Proving the ground-state spin of a seven-site cluster with 13 bonds as a site energy varies

The seven sites have one orbital each, and the 13 bonds are 1–2–…–7, 1–3, 1–5, 1–7, 2–4, 2–6, 3–6 and 4–7. The Hamiltonian is H = −Σ tᵢⱼhᵢⱼ + U Σ nᵢ↑nᵢ↓, where hᵢⱼ = Σσ (c†ᵢσ cⱼσ + h.c.) hops along a bond. The hopping tᵢⱼ is −0.5 on 1–5, 1–7, 4–5, 4–7, 5–6 and 6–7, and −1 on the other bonds, with U = 4.

Let H(λ) be this Hamiltonian with the energy of sites 1, 4 and 6 lowered by λ. E(S) is the finite model's lowest energy with eight electrons and total spin S. Which spin is lowest at each point of 2 ≤ λ ≤ 5?

Lower bounds are rounded down, intervals where the spin is proved are rounded inwards, and those that contain a crossing outwards. Percentages come from the printed intervals.

Values on a grid prove nothing in between, but each E is a minimum of functions linear in λ, and so is concave. It therefore lies above the chord through any two lower bounds, between their points, and below the straight line ⟨H(λ)⟩ of any one trial state, whose slope is that state's occupation of the shifted sites, with a minus sign. The lower bounds below come from verified Cholesky factorizations (the numbers of multiplets are 490 for S = 0 and 588 for S = 1; 1.4 s in all), and the lines from the lowest state at each point, rounded upwards.

λ | E(0) ≥ | line above E(0) | E(1) ≥ | line above E(1) | other spins ≥
2 | −7.7536 | 0.68 − 4.2167λ | −7.8184 | 0.5951 − 4.2066λ | −7.7208
3 | −12.0313 | 0.9808 − 4.3373λ | −12.0860 | 0.8967 − 4.3275λ | −11.9652
3.18 | −12.8606 | 3.3772 − 5.1062λ | −12.8669 | 0.9616 − 4.3485λ | −12.7471
3.2 | −12.9628 | 3.3909 − 5.1105λ | −12.9539 | 0.969 − 4.3508λ | −12.8342
3.5 | −14.5054 | 3.5999 − 5.1729λ | −14.4279 | 3.7939 − 5.2061λ | −14.1471
4 | −17.1161 | 3.9553 − 5.2678λ | −17.0542 | 4.1343 − 5.297λ | −16.3592
5 | −22.4663 | 4.6637 − 5.4259λ | −22.4287 | 4.7983 − 5.4453λ | −20.8665

The lines above E(0) from λ = 4 and 5 meet at λ ≈ 4.48071, at a height of −19.6482. The nearest rival chord, under E(1), is at −19.6378 there and clears both ends too, so S = 0 on that whole interval. Between λ = 3.18 and 3.2, the chord under E(0) minus the line 0.9616 − 4.3485λ above E(1) goes from 0.00603 to −0.0092, which gives S = 1 from 3.18 up to 3.1879. Between λ = 3.2 and 3.18, the chord under E(1) minus the line 3.3909 − 5.1105λ above E(0) goes from 0.0088 to −0.00641, which gives S = 0 from 3.2 down to 3.1885. The points were chosen one at a time, each near the middle of a long stretch that was still open. Using every interval's chords and the lines from its two ends, they decide this much:

point added | proved | share of the range left open
2 and 5 | S = 1 on (2, 2.09); S = 0 on (4.94, 5) | 95%
4 | S = 1 on (2, 2.13); S = 0 on (3.91, 5) | 59%
3 | S = 1 on (2, 3.07); S = 0 on (3.8, 5) | 24%
3.5 | S = 1 on (2, 3.08); S = 0 on (3.35, 5) | 9.0%
3.2 | S = 1 on (2, 3.169); S = 0 on (3.189, 5) | 0.67%
3.18 | S = 1 on (2, 3.1879); S = 0 on (3.1885, 5) | 0.020%

The triplet and the singlet cross somewhere in 3.1879 ≤ λ ≤ 3.1885. At λ = 3.18 their lines' slopes are −4.3485 and −5.1062, so raising λ favours the singlet.